The one-dimensional soft-Coulomb model of H₅⁺

Four electrons on a continuous line repel by w(r) = 1/√(r² + 1), in atomic units. Fixed nuclei of charges 1, 1, 1, 1 and 1 at x = −6, −3, 0, 3 and 6 attract each with v(x) = −1/√((x + 6)² + 1) − 1/√((x + 3)² + 1) − 1/√(x² + 1) − 1/√((x − 3)² + 1) − 1/√((x − 6)² + 1). E is the lowest singlet, and E′ the lowest triplet. Nuclear repulsion is not included.

Bounds, including those on v and orbital energies, are rounded outwards (lower ones down, upper ones up). Gaps come from the printed numbers.

Cutting the line at ±14 with Neumann conditions can only lower E, and v ≥ −0.395 outside. With one, two, three or four electrons out there, their repulsion dropped and the rest bounded as below, the energy is at least −4.284 − 0.395 = −4.679, −3.192 − 2 × 0.395 = −3.982, −1.761 − 3 × 0.395 = −2.946 or −4 × 0.395 = −1.580. So a lower bound for |x| < 14 holds on the whole line, up to −4.679.

At the nuclei, v(0) = −1/√37 − 1/√10 − 1 − 1/√10 − 1/√37 = −1.961, v(3) = −1/√82 − 1/√37 − 1/√10 − 1 − 1/√10 = −1.907 and v(6) = −1/√145 − 1/√82 − 1/√37 − 1/√10 − 1 = −1.674. Inside the cuts, orbitals 1 to 5 have energies of at least −1.761, −1.643, −1.514, −1.351, −1.243. Dropping w gives E ≥ −2 × 1.761 − 2 × 1.643 = −6.808.

A preliminary trial state gives E ≤ −5.05. Bazley's inequality w ≥ P[P(w + c)⁻¹P]⁻¹P − c holds for any projection P and shift c > 0. If P keeps the orbital products with energy under the cutoff −5.05 + 6c, all others stay at or above −5.05, and a finite matrix gives the bound. Projected singly, the pairs in the orbitals (1,1,2,2), even or odd under exchange, would trade means for harmonic means:
pair | number | ⟨w⟩ | 1/⟨1/(w + 0.05)⟩ − 0.05
(1,1) even | 1 | 0.515 | 0.394
(1,2) odd | 3 | 0.389 − 0.134 ≈ 0.255 | 0.220
(1,2) even | 1 | 0.389 + 0.134 ≈ 0.523 | 0.407
(2,2) even | 1 | 0.410 | 0.259
First order is about −6.808 + 0.515 + 3 × 0.255 + 0.523 + 0.410 ≈ −4.595. The cutoff −4.75 keeps 370 singlets and gives −5.063. The best trial state's main configurations in the first eight orbitals have these uncertified weights.
orbitals | energy | in that matrix's lowest state | in the best trial state
(1,1,2,2) | −2 × 1.761 − 2 × 1.643 = −6.808 | 0.2531 | 0.2481
(1,1,2,4) | −2 × 1.761 − 1.643 − 1.351 = −6.516 | 0.2342 | 0.2328
(1,2,2,3) | −1.761 − 2 × 1.643 − 1.514 = −6.561 | 0.1519 | 0.1503
(1,2,2,5) | −1.761 − 2 × 1.643 − 1.243 = −6.290 | 0.0517 | 0.0519
(1,2,3,4) | −1.761 − 1.643 − 1.514 − 1.351 = −6.269 | 0.0512 | 0.0515
(1,1,3,3) | −2 × 1.761 − 2 × 1.514 = −6.550 | 0.0421 | 0.0416
(1,1,3,5) | −2 × 1.761 − 1.514 − 1.243 = −6.279 | 0.0381 | 0.0383
all others | – | 0.1777 | 0.1855

Rayleigh–Ritz with walls at ±14 gives upper bounds, and gaps are relative to w's effect, 1.75.
c | cutoff | Neumann states | lower | upper | gap | time
0.05 | −4.75 | 370 | −5.0622 | −5.0588 | 0.19% | 0.21 s
0.2 | −3.85 | 1227 | −5.0605 | −5.0593 | 0.069% | 1.2 s
So −5.0605 ≤ E ≤ −5.0593. Removing electrons in turn (the least spin is lowest, by Lieb–Mattis) leaves H₅²⁺ in [−4.28314, −4.28282], costing 0.77616 to 0.77768, then H₅³⁺ in [−3.19177, −3.19176], costing 1.09105 to 1.09138, then H₅⁴⁺ in [−1.76097, −1.76096], costing 1.43079 to 1.43081.

The same method encloses the other state.
state | bound without w (inside the cuts) | main orbitals and weight | lower | upper | minus E
lowest triplet | −6.679 | (1,1,2,3), 32% | −5.0304 | −5.0286 | [0.0289, 0.0319]

Moving the five nuclei gives:
spacings | nuclear repulsion | that plus E | E′ − E
2, 2, 2, 2 | 4w(2) + 3w(4) + 2w(6) + w(8) = 2.9693 | [−3.1433, −3.1403] | [0.1001, 0.1075]
2.5, 2.5, 2.5, 2.5 | 4w(2.5) + 3w(5) + 2w(7.5) + w(10) = 2.4377 | [−3.0813, −3.0787] | [0.0530, 0.0597]
3, 3, 3, 3 | 4w(3) + 3w(6) + 2w(9) + w(12) = 2.06202 | [−2.9985, −2.9972] | [0.0289, 0.0319]
3.5, 3.5, 3.5, 3.5 | 4w(3.5) + 3w(7) + 2w(10.5) + w(14) = 1.7840 | [−2.9214, −2.9193] | [0.0137, 0.0185]
4.5, 4.5, 4.5, 4.5 | 4w(4.5) + 3w(9) + 2w(13.5) + w(18) = 1.4022 | [−2.80535, −2.80457] | [0.00250, 0.00528]
The total rises at each step outwards.